Borromean windows of AAAAB and its parts, in soft-core wells

Particles move in the three-dimensional continuum at zero total momentum, with H = Σkᵢpᵢ² + gΣxᵢⱼ v(rᵢⱼ), p = −i∇ and v(r) = exp(−(r/0.5)²) − exp(−r²). Here k = ħ²/2m is 1 for A and 1/3 for B, and x is 1.2 for AA and 1 for AB. Like particles are bosons. For AAA, AAB, AAAA, AAAB and AAAAB, numbered as written, bound the critical g above which H has negative spectrum. Which can be bound while none of their parts is?

Bounds are rounded outwards (lower ones down, upper ones up), which can only narrow a proved window. The table's ratios come from the printed bounds, and are also rounded outwards.

Counting nodes at zero energy shows that p² + gv first binds at g₀ ∈ [3.3324, 3.3325]. So a pair binds at g₀(kᵢ + kⱼ)/x, which is in [5.554, 5.555] for AA and [4.443, 4.444] for AB.
If the kinetic energy T is at least Σaᵢⱼpᵢⱼ², with each pᵢⱼ conjugate to rᵢⱼ, then H ≥ 0 for g ≤ g₀ min(a/x). The naive shares (kᵢ + kⱼ)/(number of bodies − 1) drop each pair's overall motion, and Hall and Post's (kᵢ + kⱼ)(mᵢ + mⱼ)/Σm do not. Better still, take a simplex with squared edges Dᵢⱼ, put (Dⱼₗ − Dᵢₗ)/2Dᵢⱼ of each spectator's pₗ into pᵢⱼ, match T whenever pᵢ = −pⱼ and the rest vanish, and tune D until a is nearly proportional to x. Shares and their equations are exact rationals, used unrounded, and decimals of a/x are rounded down. In the other direction, a trial state has negative energy above g = ⟨T⟩/⟨−Σxv⟩.

AAA. For AA, the naive a/x = 5/6 gives 2.777, and Hall and Post's 10/9 gives 3.702. A Gaussian with ⟨r²⟩ ≈ 3.67 has ⟨T⟩ ≤ 2.450 and ⟨Σxv⟩ ≤ −0.4603, so its energy is negative from g = 5.323.

AAB. For AA and AB, the naive a/x = (5/6, 2/3) gives 2.221, and Hall and Post's (2/3, 16/15) gives 2.221. Edges D₁₂ = 31 and D₁₃ = 23 give p₁₂ = (p₁ − p₂)/2 and p₁₃ = (p₁ − p₃)/2 − (4/23)p₂. Matching needs
a₁₂ + 0.9083 a₁₃ ≈ 2
(1/4) a₁₂ + 1.1063 a₁₃ ≈ 1.333
so T ≈ 1.139 p₁₂² + 0.9478 (p₁₃² + p₂₃²). Now a/x ≥ (0.9492, 0.9477), and nothing binds up to 3.158. A Gaussian with ⟨r²⟩ ≈ (4.44, 3.39) has ⟨T⟩ ≤ 1.836 and ⟨Σxv⟩ ≤ −0.4030, so its energy is negative from g = 4.556.

AAAA. For AA, the naive a/x = 5/9 gives 1.851, and Hall and Post's 5/6 gives 2.777. A Gaussian with ⟨r²⟩ ≈ 3.67 has ⟨T⟩ ≤ 3.674 and ⟨Σxv⟩ ≤ −0.9207, so its energy is negative from g = 3.991.

AAAB. For AA and AB, the naive a/x = (5/9, 4/9) gives 1.481, and Hall and Post's (5/9, 8/9) gives 1.851. Edges D₁₂ = 23 and D₁₄ = 17 give p₁₂ = (p₁ − p₂)/2 and p₁₄ = (p₁ − p₄)/2 − (3/17)(p₂ + p₃). Matching needs
(3/2) a₁₂ + (529/578) a₁₄ = 2
(1/2) a₁₂ + (699/578) a₁₄ = 4/3
so T = (1039/1176) (p₁₂² + p₁₃² + p₂₃²) + (289/392) (p₁₄² + p₂₄² + p₃₄²). Now a/x ≥ (0.7362, 0.7372), and nothing binds up to 2.453. A Gaussian with ⟨r²⟩ ≈ (4.25, 3.24) has ⟨T⟩ ≤ 2.938 and ⟨Σxv⟩ ≤ −0.8295, so its energy is negative from g = 3.542.

AAAAB. For AA and AB, the naive a/x = (5/12, 1/3) gives 1.110, and Hall and Post's (10/21, 16/21) gives 1.586. Edges D₁₂ = 38 and D₁₅ = 28 give p₁₂ = (p₁ − p₂)/2 and p₁₅ = (p₁ − p₅)/2 − (5/28)(p₂ + p₃ + p₄). Matching needs
2 a₁₂ + 0.9209 a₁₅ ≈ 2
(3/4) a₁₂ + 1.3099 a₁₅ ≈ 1.333
so T ≈ 0.7215 (p₁₂² + p₁₃² + p₁₄² + p₂₃² + p₂₄² + p₃₄²) + 0.6047 (p₁₅² + p₂₅² + p₃₅² + p₄₅²). Now a/x ≥ (0.6012, 0.6047), and nothing binds up to 2.003. A Gaussian with ⟨r²⟩ ≈ (4.14, 3.15) has ⟨T⟩ ≤ 4.081 and ⟨Σxv⟩ ≤ −1.408, so its energy is negative from g = 2.899.

Sums of correlated Gaussians (their number and time in brackets) give upper bounds. The last column is the critical g relative to the g at which one of the cluster's pairs first binds, so it is at most 1.
cluster | critical g ≥ | ≤, small basis | ≤, large basis | ratio
AAA | 3.702 | 4.409 (8, 0.2 s) | 4.403 (32, 2.5 s) | [0.666, 0.793]
AAB | 3.158 | 3.774 (8, 0.1 s) | 3.753 (32, 1 s) | [0.710, 0.845]
AAAA | 2.777 | 3.503 (6, 0.6 s) | 3.495 (28, 13 s) | [0.499, 0.630]
AAAB | 2.453 | 3.107 (6, 0.2 s) | 3.089 (28, 4.0 s) | [0.551, 0.696]
AAAAB | 2.003 | 2.610 (6, 1.2 s) | 2.599 (28, 31 s) | [0.450, 0.585]
AAA is bound with no bound part for 4.403 < g ≤ 5.554. AAB is bound with no bound part for 3.753 < g ≤ 4.443. AAAA is bound with no bound part for 3.495 < g ≤ 3.702. AAAB is bound with no bound part for 3.089 < g ≤ 3.158. AAAAB has negative spectrum before any pair does, but AAAB is only excluded up to 2.453, so which of them binds first is undecided.